Error bounds on the spatial extent of CBr⁺

CBr⁺ has a bond of 1.70 Å, with z pointing from C to Br. Ĥ is the Coulomb Hamiltonian of 10 electrons (30 more are frozen) in 8 orbitals: 8σ² 9σ² 10σ² 4π⁴ of Hartree–Fock (RHF) in cc-pVTZ, and the 3 virtual combinations closest to the STO-3G space. Its rounded integrals define a finite-basis problem, not the continuum one. Energies are in mEh, with totals counted from E(RHF) = −2609.873 Eh. The Fock levels are 8σ −1459 (69% on Br), 9σ −1066 (56% on Br), 10σ −793 (74% on C), 4π −788 (84% on Br), 5π −208 (84% on C) and 11σ 76 (51% on C). Percentages are uncertified weights of orbitals on atoms and, below, of vectors in excitations i → a of the RHF determinant (only the largest are listed).

ψ is the lowest of 328 ¹A₁ states (in C₂v), and A is the spatial extent, Σr² over the 10 active electrons, about the centre of nuclear charge (in a₀²). Operators are projected on these states. Atomic orbitals are the valence STO-3G functions, projected on the active orbitals and Löwdin-orthogonalized. Enclose ⟨A⟩ in ψ from the means E, a and standard deviations σ, Δ of Ĥ, A in trial states φ: configuration interaction truncated by excitation rank. A sharp floor under the second level may be used. Bounds are rounded outwards. Widths are taken from the printed bounds; other table entries, intermediate steps and diagnostics use unrounded values.

As an exception, ratios quoted in the text come from the printed numbers. Bounds on sin θ are rounded up, and the worst-case cos θ down.

The one-electron matrix of A has the rounded eigenvalues 2.61, 4.73 (×2), 4.87, 6.09, 10.09 (×2), 15.12. Filling the unrounded ones from either end with 5 pairs gives A₋ = 46 ≤ A ≤ A₊ = 92.5. Shell by shell, RHF gives 2×3.797 (8σ) + 2×6.997 (9σ) + 2×11.677 (10σ) + 4×5.453 (4π) ≈ 66.75. The determinant's Δ² = 2×2.84² (10σ → 11σ) + 4×1.83² (4π → 5π) + 2×1.12² (9σ → 11σ) + 2×0.825² (8σ → 11σ) ≈ 5.78², and its σ² = 335² is 21% 4π² → 5π², 21% 10σ 4π → 5π 11σ and 10% 9σ 4π → 5π 11σ. The second ¹A₁ level (85% 4π → 5π), rounded down, is β = 136. A verified Cholesky factorization of Ĥ − β plus a rank-one term proves that only ψ lies below it (this step needs the whole matrix, and is not timed below).

Write ψ = φ cos θ + χ sin θ, with χ ⊥ φ. Any admixture of levels above β adds to the spread of φ's energy, so (Temple, Eckart) tan θ ≤ σ/(β − E), which for CISD is 143.1/(136 + 85.4): at worst, sin θ = 0.543 and cos θ = 0.8397. If B ⪰ 0 has mean b in φ, Cauchy–Schwarz gives ⟨B⟩ ≥ ⟨ψ|B|φ⟩²/b ≥ (b cos θ − Δ sin θ)²/b for a positive bracket (Weinhold). Here a = 67.03 and Δ = 5.530. For B = A − 46 the bracket is 21.03×0.8397 − 5.530×0.543 = 14.66, so ⟨A⟩ ≥ 46 + 14.66²/21.03 ≈ 56.2. For B = 92.5 − A the bracket is 25.47×0.8397 − 5.530×0.543 = 18.38, so ⟨A⟩ ≤ 92.5 − 18.38²/25.47 ≈ 79.3.

The same steps for each trial state, with the milliseconds taken to find it, give:
φ | dimension | ms | E | σ | a | Δ | sin θ ≤ | lower | upper
RHF | 1 | <0.1 | 0.0 | 335 | 66.75 | 5.78 | 0.927 | 46.2 | 91.8
CISD | 44 | 0.2 | −85.4 | 143 | 67.03 | 5.53 | 0.543 | 56.2 | 79.3
CISDT | 127 | 0.7 | −91.2 | 87.4 | 66.85 | 5.38 | 0.360 | 60.7 | 73.7
CISDTQ | 251 | 3 | −94.5 | 37.5 | 66.87 | 5.37 | 0.161 | 64.6 | 69.3
CISDTQ5 | 309 | 4 | −94.9 | 10.7 | 66.87 | 5.36 | 0.0464 | 66.3 | 67.5

Every interval contains the RHF value, 66.75, so the direction of the correlation shift is not decided. The width at CISDTQ5 is 10 times 0.118, the distance from RHF's 66.753 to the uncertified true 66.871.

Diagonalization (uncertified) gives E₀ = −94.98 and ⟨A⟩ = 66.871, and locates the slack. For some of the trial states, the table compares the bound on sin θ that an exact E₀ would allow with the true value, and then shows what the error χ is made of and how much it changes ⟨A⟩:
φ | E − E₀ | Eckart's √((E − E₀)/(β − E₀)) | true sin θ | χ | unsigned cosine of χ and (A − a)φ | linear term, sin 2θ ⟨χ, Aφ⟩ | ⟨A⟩ − a
CISD | 9.5 | 0.21 | 0.084 | 53% triples | 0.17 | −0.16 | −0.16
CISDT | 3.8 | 0.13 | 0.048 | 79% quadruples | 0.040 | 0.020 | 0.016
CISDTQ | 0.46 | 0.045 | 0.014 | 80% 5-fold excitations | 0.0016 | −0.00023 | 0.00088
CISDTQ5 | 0.035 | 0.013 | 0.0034 | 94% 6-fold excitations | 0.014 | −0.00051 | −0.00047

At CISDT, the bound on sin θ is 7.5 times the truth: it allows for an error only 231 above E₀, while the root-mean-square excitation is 1820. For CISDT, (A − a)φ is 82% singles and χ mainly quadruples, and taking the two as parallel overstates the linear term 25-fold.

With CISDTQ5's sin θ ≤ 0.0464, other observables are bounded too:
observable | range | RHF | a | Δ | lower | upper
dipole moment μ_z, Σqz over all charges q, about the centre of nuclear charge (in D) | [−18.6, 38.7] | −0.8 | −0.1 | 6.11 | −0.7 | 0.6
C–Br spin correlation, the scalar product of the valence spins on the two atoms | [−3.75, 0] | −0.79 | −1.02 | 0.864 | −1.11 | −0.93

Varying C–Br, with new orbitals, CISDTQ5 gives:
C–Br | β − E | σ | sin θ ≤ | range | a | Δ | lower | upper
1.50 Å | 311 | 8.09 | 0.0261 | [42.6, 79.3] | 60.59 | 4.03 | 60.37 | 60.82
1.70 Å | 231 | 10.7 | 0.0464 | [46, 92.5] | 66.9 | 5.36 | 66.3 | 67.5
2.00 Å | 137 | 12.7 | 0.0929 | [51.8, 115.5] | 76.9 | 7.18 | 75.4 | 78.6
2.30 Å | 71 | 7.94 | 0.112 | [58.1, 142.3] | 88.2 | 8.83 | 85.9 | 90.9
2.70 Å | 23 | 2.98 | 0.132 | [67, 185] | 105.8 | 11.2 | 102.3 | 110.1

So ⟨A⟩ rises at each step from 1.50 Å to 2.70 Å.